The head of the 3 ← 0 band of ¹²⁸Te¹⁶O

For the ³Σ⁻ state of ¹²⁸Te¹⁶O, with electron spin ignored, let ρ = r/(1.829 Å) > 0 be the scaled bond length and z = 1 − 1/ρ. At rotational quantum number J, in cm⁻¹,

H_J = 0.3545(−d²/dρ² + J(J + 1)/ρ²) + V, V = 471600z² − 577000z³ − 321000z⁴ − 639000z⁵ + 17000000z⁶.

The constant B = 0.3545 belongs to the reduced mass 14.217 u. V was fitted to B3LYP/def2-TZVPP energies from 1.64 to 2.13 Å (rms error 2 cm⁻¹ about its unrounded minimum) and made to keep a single well outside that range; the rounded numbers define H_J.

Its eigenvalues are E(v, J), v = 0, 1, …. The R branch has lines R(J) = E(3, J + 1) − E(0, J). Find a J at which they stop rising and turn back, and prove it. All claims are about this model, not about experiment.

Bounds, including derived ones, are rounded outwards (lower ones down, upper ones up). Widths come from the rounded bounds, not all of which are printed.

An uncertified grid solution has rotational constants B₀ = 0.353472 and B₃ = 0.347267. With m = J + 1 the lines are then near 2409.57 + 0.700739m − 0.006205m², highest at J ≈ 55.47. The centrifugal term −4Dm³, with D = 0.3545²/471600 = 2.66×10⁻⁷, moves this to 54.7, and the grid's own lines peak at J = 55. A proof needs opposite signs for

R(55) − R(54) = E(3, 56) − E(3, 55) − E(0, 55) + E(0, 54),
R(56) − R(55) = E(3, 57) − E(3, 56) − E(0, 56) + E(0, 55).

Upper bounds alone decide neither. Sharp lower bounds up to v = 3 need a rough one on v = 4. Sturm's theorem gives V ≥ 367000(z − 0.002)² − 7 on z < 1. This Kratzer potential has the exact levels 367000·0.998²·(1 − g/n²) − 7, with g = 367000/0.3545 = 1035260.93 and n = v + ½ + √(g + (J + ½)²). Hence E(4, 54) ≥ 4236.9 (n = 1023.436299), E(4, 55) ≥ 4275 (n = 1023.490275), E(4, 56) ≥ 4313.8 (n = 1023.545230) and E(4, 57) ≥ 4353.3 (n = 1023.601163).

At J = 56, the 4 functions ρ^(1137.4 + k) exp(−1127ρ), k = 0, 1, 2, 3, have Ritz values θ = 1533.5255, 2337.6106, 3134.5755, 3924.6456, rounded up. The residuals (H − θᵢ)φᵢ of the Ritz vectors have the Gram matrix

G ≈ [20.8349, −117.689, 10.5391, 9.13958; −117.689, 679.186, −204.467, 74.2847; 10.5391, −204.467, 1715.44, −513.468; 9.13958, 74.2847, −513.468, 3338.63].

The distances to 4313.8 are d = 2780.27, 1976.19, 1179.22, 389.154. Lehmann's lower bounds are the eigenvalues of the matrix form of Temple's formula,

θᵢδᵢⱼ − Gᵢⱼ/√(dᵢdⱼ) ≈ [1533.5180, 0.0502, −0.0058, −0.0088; 0.0502, 2337.2669, 0.1339, −0.0847; −0.0058, 0.1339, 3133.1207, 0.7580; −0.0088, −0.0847, 0.7580, 3916.0663],

namely E(0, 56) ≥ 1533.5179, E(1, 56) ≥ 2337.2668, E(2, 56) ≥ 3133.1200 and E(3, 56) ≥ 3916.0670.

The table's first two rows take their upper bounds from ρ^1137.4 to ρ^1140.4, times exp(−1127ρ), and each later row adds one power at either end. Widths of enclosures are relative to 2B = 0.709, the spacing of lines near the band's origin. Bounds that are not printed are kept to 7 decimals. Lehmann's times leave out optimizing the Kratzer potential and the exponents.

lower bounds | width of E(0, 56) | width of E(3, 56) | R(55) − R(54) | R(56) − R(55) | time
Kratzer | 8400% | 44800% | [−377, 378] | [−377, 378] | 300 ms
Lehmann, 4 functions | 1.1% | 1210% | [−9, 9] | [−9, 9] | 20 ms
Lehmann, 6 functions | 0.0038% | 1180% | [−9, 9] | [−9, 9] | 30 ms
Lehmann, 8 functions | 1.4×10⁻⁵% | 2.3% | [−0.016, 0.018] | [−0.029, 0.005] | 30 ms
Lehmann, 10 functions | 1.4×10⁻⁵% | 0.042% | [0.00047, 0.00104] | [−0.01240, −0.01177] | 40 ms
Lehmann, 12 functions | 1.4×10⁻⁵% | 0.0019% | [0.000756, 0.000784] | [−0.012087, −0.012059] | 50 ms
Lehmann, 14 functions | 1.4×10⁻⁵% | 1.4×10⁻⁵% | [0.0007697, 0.0007701] | [−0.0120731, −0.0120727] | 50 ms

Both signs are first decided with 10 functions. The last row gives

J | E(0, J) | E(3, J + 1) | R(J)
54 | [1455.4136931, 1455.4136932] | [3884.5544574, 3884.5544575] | [2429.1407642, 2429.1407644]
55 | [1494.1178185, 1494.1178186] | [3923.2593527, 3923.2593528] | [2429.1415341, 2429.1415343]
56 | [1533.5190058, 1533.5190059] | [3962.6484671, 3962.6484672] | [2429.1294612, 2429.1294614]

So the R branch of ¹²⁸Te¹⁶O turns back at J = 55, about 19.6 cm⁻¹ above the band's origin. Both estimates name the right line.

Gaps and ratios use the printed bounds unless stated. Intermediate decimals and uncertified values are each rounded from full precision, but the formula for the lines and both estimates of J use the printed constants.